The best order of 9 unequal ions in a linear harmonic trap

9 classical particles move on the x axis: 4 of kind A (charge q = 1, trap energy 1.5x²), 4 of kind B (charge q = 2, trap energy 2x²) and 1 of kind C (charge q = 4, trap energy x²). A pair at distance r adds qq′/r. Find the order in the ground state, and enclose its energy E₀.

Bounds, including the cost of other orders, are rounded outwards (lower ones down, upper ones up), and the closest rival's energy down and its slack up. Percentages come from the printed bounds.

Clusters first. Write each trap energy as kx²/2. The k total 30, so Lagrange's identity bounds the trap energy below by Σ_pairs kk′r²/60, and each pair can be minimized alone.
pair | number | energy | best r | minimum
AA | 6 | (3/20)r² + 1/r | 1.494 | 1.0041
AB | 16 | (1/5)r² + 2/r | 1.71 | 1.7544
AC | 4 | (1/10)r² + 4/r | 2.714 | 2.2104
BB | 6 | (4/15)r² + 4/r | 1.957 | 3.0652
BC | 4 | (2/15)r² + 8/r | 3.107 | 3.8620
So E₀ ≥ 76.77. The sum of a triple's three such pair energies has the minimum (certified as below) AAA 3.361 (×4), AAB 4.949 (×24), AAC 5.683 (×6), BAB 7.090 (×24), BAC 8.070 (×16), BBB 10.260 (×4), BBC 11.407 (×6). Each pair lies in 7 triples, and dividing the total by 7 gives E₀ ≥ 82.15. The 126 clusters of 4, divided by 21, give 86.68. The 126 clusters of 5, divided by 35, give 90.50.

In a fixed order each pair energy is convex in x′ − x, so it lies above its tangent at trial positions, a constant force qq′/r². The particles then decouple. With G the net force on one from the others, minimizing kx²/2 − Gx gives E ≥ E_trial − Σ (kx − G)²/(2k) for that whole order. Take BBAAAABBC at −2.23, −1.4, −0.82, −0.41, −0.02, 0.38, 0.93, 1.7, 3.29. For each later particle, a row gives the distance, the pair energy and the force on that particle.
B₁ | 0.83, 4.8193, 5.8064 | 1.41, 1.4184, 1.006 | 1.82, 1.0989, 0.6038 | 2.21, 0.905, 0.4095 | 2.61, 0.7663, 0.2936 | 3.16, 1.2658, 0.4006 | 3.93, 1.0178, 0.259 | 5.52, 1.4493, 0.2625
B₂ | 0.58, 3.4483, 5.9453 | 0.99, 2.0202, 2.0406 | 1.38, 1.4493, 1.0502 | 1.78, 1.1236, 0.6312 | 2.33, 1.7167, 0.7368 | 3.1, 1.2903, 0.4162 | 4.69, 1.7058, 0.3637
A₃ | 0.41, 2.439, 5.9488 | 0.8, 1.25, 1.5625 | 1.2, 0.8333, 0.6944 | 1.75, 1.1429, 0.6531 | 2.52, 0.7937, 0.3149 | 4.11, 0.9732, 0.2368
A₄ | 0.39, 2.5641, 6.5746 | 0.79, 1.2658, 1.6023 | 1.34, 1.4925, 1.1138 | 2.11, 0.9479, 0.4492 | 3.7, 1.0811, 0.2922
A₅ | 0.4, 2.5, 6.25 | 0.95, 2.1053, 2.2161 | 1.72, 1.1628, 0.676 | 3.31, 1.2085, 0.3651
A₆ | 0.55, 3.6364, 6.6116 | 1.32, 1.5152, 1.1478 | 2.91, 1.3746, 0.4724
B₇ | 0.77, 5.1948, 6.7465 | 2.36, 3.3898, 1.4364
B₈ | 1.59, 5.0314, 3.1644
particle | G | kx | slack
B₁ | −9.0414 | −8.92 | 0.0018
B₂ | −5.3776 | −5.6 | 0.0062
A₃ | −2.4592 | −2.46 | 1.1×10⁻⁷
A₄ | −1.4389 | −1.23 | 0.0073
A₅ | 0.0896 | −0.06 | 0.0037
A₆ | 1.2397 | 1.14 | 0.0017
B₇ | 3.5491 | 3.72 | 0.0037
B₈ | 6.8452 | 6.8 | 0.00026
C₉ | 6.5935 | 6.58 | 4.6×10⁻⁵
The rows' pair energies sum to 12.7408 + 12.7542 + 7.4321 + 7.3514 + 6.9766 + 6.5262 + 8.5846 + 5.0314, and the trap adds 33.6777. The minimum for BBAAAABBC is therefore in [101.050, 101.075].

trial for BBAAAABBC | lower | upper | gap/E₀
equal spacing 0.7 from −2.6, matched to the equilibrium | −25 | 116 | 140%
equilibrium rounded to 0.1 | 99.7 | 101.2 | 1.5%
equilibrium rounded to 0.01 | 101.050 | 101.075 | 0.025%
equilibrium rounded to 0.001 | 101.0725 | 101.0737 | 0.0012%
Measured from the final upper bound, the cluster bounds leave 24%, 19%, 14% and 10%.

The closest rival, BBBAAAABC, taken at −2.282, −1.446, −0.733, −0.204, 0.194, 0.592, 1.016, 1.646, 3.234, has the unbalanced forces 1×10⁻⁵, 0.004, −0.015, 0.033, −0.046, 0.042, −0.018, 0.0004, −0.002, so it can't go below its energy less its slack, 101.217 − 0.001 = 101.216. Certifying all 318 orders (up to reflection) at their equilibria, in interval arithmetic, took 0.96 s. The table has the lowest 14 and the highest two.
rank | order | spacings | E, at least
1 | BBAAAABBC | 0.84, 0.58, 0.41, 0.39, 0.40, 0.55, 0.77, 1.59 | 101.0735
2 | BBBAAAABC | 0.84, 0.71, 0.53, 0.40, 0.40, 0.42, 0.63, 1.59 | 101.217
3 | BBAAABABC | 0.84, 0.58, 0.41, 0.40, 0.52, 0.55, 0.64, 1.59 | 101.363
4 | BBABAAABC | 0.84, 0.58, 0.53, 0.51, 0.40, 0.42, 0.63, 1.59 | 101.428
5 | BBAABAABC | 0.84, 0.58, 0.41, 0.51, 0.52, 0.43, 0.63, 1.59 | 101.483
6 | BABAAABBC | 0.70, 0.56, 0.53, 0.40, 0.40, 0.55, 0.77, 1.59 | 101.681
7 | BBBAAABAC | 0.84, 0.71, 0.53, 0.40, 0.40, 0.56, 0.62, 1.43 | 101.950
8 | BABAABABC | 0.70, 0.56, 0.54, 0.40, 0.52, 0.55, 0.64, 1.59 | 101.981
9 | BAABAABBC | 0.70, 0.45, 0.52, 0.52, 0.41, 0.55, 0.77, 1.59 | 102.07
10 | BABBAAABC | 0.70, 0.56, 0.67, 0.52, 0.40, 0.42, 0.63, 1.59 | 102.11
11 | BABABAABC | 0.70, 0.56, 0.54, 0.52, 0.52, 0.43, 0.63, 1.59 | 102.12
12 | BBABAABAC | 0.83, 0.58, 0.53, 0.52, 0.41, 0.56, 0.62, 1.43 | 102.17
13 | BBAAABBAC | 0.84, 0.58, 0.41, 0.40, 0.52, 0.69, 0.62, 1.43 | 102.17
14 | BBAABABAC | 0.83, 0.58, 0.41, 0.51, 0.53, 0.57, 0.62, 1.43 | 102.24
317 | AAABCBBBA | 0.50, 0.43, 0.50, 0.80, 0.82, 0.66, 0.70, 0.62 | 125.30
318 | AABBCBBAA | 0.50, 0.54, 0.65, 0.81, 0.81, 0.65, 0.54, 0.50 | 126.15
The first equilibrium's energy is at most 101.0736. So 101.0735 ≤ E₀ ≤ 101.0736, and the ground state is BBAAAABBC. Any inequivalent order costs at least 0.14 more, about 0.14% of E₀.